A one-electron molecule with light nuclei: a lower bound from the local energy, built term by term

Particles 1, 2 and 3 move with masses 40, 40 and 1 and charges 1, 1 and −1, and their centre of mass is at rest. The distances of 1 and 2 from 3 are a and b, and from each other u. Throughout, ∇² stands for Σ∇ᵢ²/mᵢ and ∇f·∇g for Σ∇ᵢf·∇ᵢg/mᵢ, summed over the moving particles. E is the ground-state energy. In units with ħ = 1, in which the Coulomb energy of unit charges at unit distance is 1,
  H = −∇²/2 + V, with V = −1/a − 1/b + 1/u.
A large variational calculation gives E ≈ −0.558373 (computed), and the continuum starts at −20/41. The task is to prove a lower bound without a basis set.

Use Hylleraas's coordinates s = a + b, t = a − b and u. Let p = ab, and let c = (a² + b² − u²)/(2ab) be the cosine of the angle at 3. So V = 1/u − s/p, and the configurations are |t| ≤ u ≤ s. The lowest state is unique and has no nodes, so it is a function of s, t and u that is even in t. With Δ = ∇²,
  |∇s|² = 41/20 + 2c, |∇t|² = 41/20 − 2c, |∇u|² = 1/20, ∇s·∇t = 0, ∇s·∇u = s(1 − c)/(40u), ∇t·∇u = t(1 + c)/(40u), Δs = 41s/(20p), Δt = −41t/(20p), Δu = 1/(10u).

The local energy of φ = exp(−S) is
  W = Hφ/φ = V + ΔS/2 − |∇S|²/2.
For any state ψ of this form, integration by parts gives ⟨ψ|H − W|ψ⟩ = ∫|∇ψ − ψ∇φ/φ|²/2 ≥ 0, so E ≥ inf W (Barta's inequality). Here S must be finite inside the region. It may have cusps, but no kink across a surface, which would add a delta function to W. W is concave in the coefficients of S, so optimizing them is a convex problem with one constraint for each configuration, and only a few constraints are active. Adding a multiple of f to S changes W at the rate Δf/2 − ∇S·∇f. It can raise the best bound by at most its coefficient times the sum of these rates, weighted by the active constraints' Lagrange multipliers. Limits are for ε → 0⁺. Where W diverges, the constraint is that its leading coefficient is not negative, and the rates are those of that coefficient. The rates use the printed coefficients. Multipliers and optimized values are only computed. The multipliers add up to 1, apart from those where W diverges, and negligible ones are left out. “Proved” means that W ≥ the bound, with its denominators cleared, was verified rigorously for all configurations by Bernstein subdivision. Proved bounds are rounded down, and the gaps and their percentages come from the bounds and E as printed.

Start with S = αs + βu, for which
  W = (β + 20)/(20u) − 41α²/40 − β²/40 − αβs(1 − c)/(40u) + (41α − 40)s/(40p) − α²c.
With β = 0 and α = 0.98, E ≥ −1.95 is proved, which leaves a gap of 1.4 to the computed E.
At the optimum, the active constraints are:
  (1) s = 2/ε, t = 1/ε, u = 1/ε (both far away, in line on the same side of 3): W → −81α²/40 − β²/40, multiplier 1
  (2) s = 2 + ε, t = 2, u = 2 (particle 2 at 3, in line on the same side of 3): εW → 2.05α − 2, multiplier 1.9

Each new term comes from a scan of simple ones, with constants sized from the variational wave function. Every candidate in turn is added, with all the coefficients roughly optimized, and one is picked by how much of the gap it closes, with a penalty for a long Δf. The other candidates shown are sampled afterwards, favouring those that gain, but leaving out any that beat it or nearly tie. Pairs of the candidates shown are tried too, though some may be skipped. A pair is kept only if it looks clearly better than those tried that include the term picked and have no tiny coefficient. The search also tries dropping a term that it added earlier, or changing any constant in it. These tries are reported only when they are adopted.

Round 1. About 100 candidates are tried for a term γf, including these:
  f = ln(2 + a) + ln(2 + b), Δf = 41/(20a(2 + a)) − 41/(40(2 + a)²) + 41/(20b(2 + b)) − 41/(40(2 + b)²).
  f = t²/u, Δf = −t²(1 + c)/(10u³) + 41/(10u) − 41t²/(10up) − 4c/u.
  f = st²/(s² + t²), Δf = s(s⁶ − 249s⁴t² + 80s⁴u² − 165s²t⁴ − 320s²t²u² + 85t⁶ + 240t⁴u²)/(10(s² + t²)³(s² − t²)).
  f = ln(5 + s − u), Δf = −1/(10u(5 + s − u)) + 41s/(20p(5 + s − u)) − (21 + 20c)/(10(5 + s − u)²) + s(1 − c)/(20u(5 + s − u)²).
With all the coefficients optimized again:
  f | rates at (1), (2) | weighted sum | best γ | bound
  ln(2 + a) + ln(2 + b) | 0, 1.0 | 1.9 | 3.0 | −1.05
  t²/u | 0, −4.1 | −7.8 | −0.084 | −1.33
  st²/(s² + t²) | 0.48, −1.0 | −1.4 | −0.17 | −1.69
  ln(5 + s − u) | 0, 0.41 | 0.78 | no gain (meaning under about 1% of what is left to gain)
Keep ln(2 + a) + ln(2 + b), so that S = αs + βu + γ(ln(2 + a) + ln(2 + b)).
With γ = 3, β = 0.7 and α = −0.2, E ≥ −1.07 is proved, which leaves a gap of 0.51.
At the optimum, the active constraints are:
  (1) s = 2.7, t = 1.81, u = 1.81 (in line on the same side of 3): multiplier 0.9
  (2) s = 1/ε + 1.1, t = 1/ε, u = 1/ε + 1.1 (particle 1 far away, in line on opposite sides of 3): W → −α²/40 − αβ/20 − αγ/102 − β²/40 − βγ/102 − 205γ²/2601 + 41α/22 + 18655γ/28611 − 20/11, multiplier 0.1
Constraint (1) lies on u = t, where
  W = (β + 20)/(20t) + 41γ/(20(2 + 0.5s + 0.5t)(s + t)) − 41γ/(80(2 + 0.5s + 0.5t)²) + 41γ/(10(4 + s − t)(s − t)) − 41γ/(20(4 + s − t)²) + (41α − 40)s/(10(s² − t²)) − (β + 0.5γ/(2 + 0.5s + 0.5t) − γ/(4 + s − t))²/40 − 81(α + 0.5γ/(2 + 0.5s + 0.5t) + γ/(4 + s − t))²/40.

Round 2. About 100 candidates are tried for a term δf, including these:
  f = t²/u.
  f = t²/(2 + s + u), Δf = (41 − 40c)/(10(2 + s + u)) − 41t²/(10p(2 + s + u)) − t²(2 + c)/(10u(2 + s + u)²) − 41st²/(20p(2 + s + u)²) + st²(1 − c)/(10u(2 + s + u)³) + t²(21 + 20c)/(5(2 + s + u)³).
  f = u²/(10 + s), Δf = 3/(10(10 + s)) + s(c − 1)/(10(10 + s)²) − 41su²/(20p(10 + s)²) + u²(41 + 40c)/(10(10 + s)³).
  f = ln(0.5 + a) + ln(0.5 + b), Δf = 41/(20a(0.5 + a)) − 41/(40(0.5 + a)²) + 41/(20b(0.5 + b)) − 41/(40(0.5 + b)²).
  f = u²/(3 + u), Δf = 3/(10(3 + u)) − 3u/(10(3 + u)²) + u²/(10(3 + u)³).
One more from the sample is left out, because its weighted sum of rates is unreliable.
With all the coefficients optimized again:
  f | rates at (1), (2) | weighted sum | best δ | bound
  t²/u | −3.7, 1.1 | −3.2 | −0.16 | −0.70
  t²/(2 + s + u) | −0.96, 0.080 | −0.86 | −0.40 | −0.77
  u²/(10 + s) | 0.019, −1.9 | −0.17 | −0.66 | −1.01
  ln(0.5 + a) + ln(0.5 + b) | −0.24, 0.15 | −0.20 | −0.39 | −1.00
  u²/(3 + u) | 0.0075, −0.054 | 0.0014 | no gain
Keep t²/u, so that S = αs + βu + γ(ln(2 + a) + ln(2 + b)) + δt²/u.
With δ = −0.16, γ = 1, β = 0.6 and α = 0.39, E ≥ −0.703 is proved, which leaves a gap of 0.14.
At the optimum, the active constraints are:
  (1) s = 5.46, t = 3.8, u = 3.91 (27° apart as seen from 3): multiplier 0.506
  (2) s = 1.7, t = 0, u = 1.2 (90° apart as seen from 3): multiplier 0.49
  (3) s = 0.3, t = 0, u = 0.3 (in line on opposite sides of 3): multiplier 0.004
Constraint (2) lies on t = 0, where
  W = −2δ(s² − 2u²)/(s²u) + (41α − 40)/(10s) + (β + 41δ + 20)/(20u) + 41γ/(10s(2 + 0.5s)) − 41γ/(40(2 + 0.5s)²) − 81(s² − u²)(α + γ/(2 + 0.5s))²/(40s²) − (αu/s + β + γu/(s(2 + 0.5s)))²/40.

Round 3. About 100 candidates are tried for a term ηf, including these:
  f = u²/(1 + s), Δf = 3/(10(1 + s)) + s(c − 1)/(10(1 + s)²) − 41su²/(20p(1 + s)²) + u²(41 + 40c)/(10(1 + s)³).
  f = st²/(s² + t²).
  f = ln(1 + u), Δf = 1/(10u(1 + u)) − 1/(20(1 + u)²).
  f = u²/(5 + s²), Δf = 3/(10(5 + s²)) + s²(c − 1)/(5(5 + s²)²) − u²(41 + 40c)/(10(5 + s²)²) − 41s²u²/(10p(5 + s²)²) + 2s²u²(41 + 40c)/(5(5 + s²)³).
  f = ln(1 + s), Δf = 41s/(20p(1 + s)) − (41 + 40c)/(20(1 + s)²).
With all the coefficients optimized again:
  f | rates at (1), (2), (3) | weighted sum | best η | bound
  u²/(1 + s) | 0.58, −0.027, −0.66 | 0.28 | 0.20 | −0.652
  st²/(s² + t²) | −0.53, 1.2, 14 | 0.38 | 0.030 | −0.691
  ln(1 + u) | −0.0027, −0.012, 0.057 | −0.0070 | −3.1 | −0.693
  u²/(5 + s²) | 0.25, −0.049, −0.0083 | 0.10 | 0.59 | −0.660
  ln(1 + s) | −0.20, 0.18, 10 | 0.027 | 0.45 | −0.691
Keep u²/(1 + s), so that S = αs + βu + γ(ln(2 + a) + ln(2 + b)) + δt²/u + ηu²/(1 + s).
With η = 0.2, δ = −0.16, γ = 0.84, β = −0.03 and α = 0.483, E ≥ −0.655 is proved, which leaves a gap of 0.097.
At the optimum, the active constraints are:
  (1) s = 4.49, t = 2.44, u = 2.79 (42° apart as seen from 3): multiplier 0.71
  (2) s = 1.61, t = 0, u = 1.22 (99° apart as seen from 3): multiplier 0.12
  (3) s = 1/ε + 0.93, t = 1/ε, u = 1/ε + 0.93 (particle 1 far away, in line on opposite sides of 3): multiplier 0.1
  (4) s = 0.8, t = 0, u = 0.8 (in line on opposite sides of 3): multiplier 0.07
Constraint (3) lies on s = 1/ε + ℓ, t = 1/ε, u = 1/ε + ℓ for some ℓ, where
  W → (41α − 82δ − 41η − 40)/(20ℓ) + 41γ/(20ℓ(2 + 0.5ℓ)) − 41γ/(80(2 + 0.5ℓ)²) − (α + β − δ + η + 0.5γ/(2 + 0.5ℓ))²/40 − 81(2δ − 0.5γ/(2 + 0.5ℓ))²/40.

Round 4. About 90 candidates are tried for a term ζf, including these:
  f = u³/(10 + s)², Δf = 3u/(5(10 + s)²) + 3su(c − 1)/(10(10 + s)³) − 41su³/(10p(10 + s)³) + 3u³(41 + 40c)/(10(10 + s)⁴).
  f = u²/(10 + u), Δf = 3/(10(10 + u)) − 3u/(10(10 + u)²) + u²/(10(10 + u)³).
  f = t²/(1 + s)³, Δf = (41 − 40c)/(10(1 + s)³) − 41t²/(10p(1 + s)³) − 123st²/(20p(1 + s)⁴) + 3t²(41 + 40c)/(5(1 + s)⁵).
  f = u²/(3 + u).
  f = u³/(1 + s)², Δf = 3u/(5(1 + s)²) + 3su(c − 1)/(10(1 + s)³) − 41su³/(10p(1 + s)³) + 3u³(41 + 40c)/(10(1 + s)⁴).
With all the coefficients optimized again:
  f | rates at (1), (2), (3), (4) | weighted sum | best ζ | bound
  u³/(10 + s)² | 0.022, −0.0011, −4.5, −0.0030 | −0.43 | −0.10 | −0.639
  u²/(10 + u) | 0.00606, 0.00460, −0.0492, 0.00617 | 0.00037 | no gain
  t²/(1 + s)³ | 0.033, 0.13, 0, 0.69 | 0.087 | 0.47 | −0.633
  u²/(3 + u) | 0.0092, 0.0085, −0.049, 0.014 | 0.0036 | no gain
  u³/(1 + s)² | 0.53, −0.037, −4.5, −0.87 | −0.14 | −0.38 | −0.622
Keep u³/(1 + s)², so that S = αs + βu + γ(ln(2 + a) + ln(2 + b)) + δt²/u + ηu²/(1 + s) + ζu³/(1 + s)².
With ζ = −0.4, η = 1, δ = −0.153, γ = 1, β = −0.5 and α = 0.534, E ≥ −0.623 is proved, which leaves a gap of 0.065.
At the optimum, the active constraints are:
  (1) s = 4.1, t = 1.85, u = 2.26 (42° apart as seen from 3): multiplier 0.57
  (2) s = 5.53, t = 4.29, u = 4.89 (85° apart as seen from 3): multiplier 0.26
  (3) s = 1.45, t = 0, u = 1.45 (in line on opposite sides of 3): multiplier 0.17
Constraint (3) lies on s = u, t = 0, where
  W = (82α + β + 81δ − 60)/(20u) + 3η/(20(1 + u)) + 3(ζ − 14η)u/(10(1 + u)²) + (η − 170ζ)u²/(20(1 + u)³) + 3ζu³/(20(1 + u)⁴) + 41γ/(10u(2 + 0.5u)) − 41γ/(40(2 + 0.5u)²) − (α + β + 2ηu/(1 + u) + 3ζu²/(1 + u)² − ηu²/(1 + u)² − 2ζu³/(1 + u)³ + γ/(2 + 0.5u))²/40.

Round 5. About 90 candidates are tried for a term κf, including these:
  f = st²/(20 + s² + t²).
  f = t²/(1 + s)³.
  f = t²/(1 + s), Δf = (41 − 40c)/(10(1 + s)) − 41t²/(10p(1 + s)) − 41st²/(20p(1 + s)²) + t²(41 + 40c)/(10(1 + s)³).
  f = t²/(10 + s), Δf = (41 − 40c)/(10(10 + s)) − 41t²/(10p(10 + s)) − 41st²/(20p(10 + s)²) + t²(41 + 40c)/(10(10 + s)³).
  f = ln(1 + u).
With all the coefficients optimized again:
  f | rates at (1), (2), (3) | weighted sum | best κ | bound
  st²/(20 + s² + t²) | −0.16, −0.42, 0.27 | −0.15 | −0.53 | −0.595
  t²/(1 + s)³ | 0.031, −0.012, 0.28 | 0.062 | 0.35 | −0.611
  t²/(1 + s) | 0.054, −0.78, 1.7 | 0.12 | 0.019 | −0.621
  t²/(10 + s) | −0.043, −0.32, 0.35 | −0.048 | −0.068 | −0.620
  ln(1 + u) | 0.0016, −0.0036, −0.010 | −0.0017 | −2.6 | −0.619
Keep st²/(20 + s² + t²), so that S = αs + βu + γ(ln(2 + a) + ln(2 + b)) + δt²/u + ηu²/(1 + s) + ζu³/(1 + s)² + κst²/(20 + s² + t²).
With κ = −0.53, ζ = −0.43, η = 1.05, δ = −0.032, γ = 1.15, β = −0.5 and α = 0.49, E ≥ −0.598 is proved, which leaves a gap of 0.040.

In all, S = 0.49s − 0.5u + 1.15(ln(2 + a) + ln(2 + b)) − 0.032t²/u + 1.05u²/(1 + s) − 0.43u³/(1 + s)² − 0.53st²/(20 + s² + t²)
gives E ≥ −0.598. The gap is 2.8% of the first one, and 56% of the binding energy. Optimized, all the terms give −0.595, and leaving out one that was added earlier would give:
  without ln(2 + a) + ln(2 + b): −1.33
  without t²/u: −0.617
  without u²/(1 + s): −0.627
  without u³/(1 + s)²: −0.618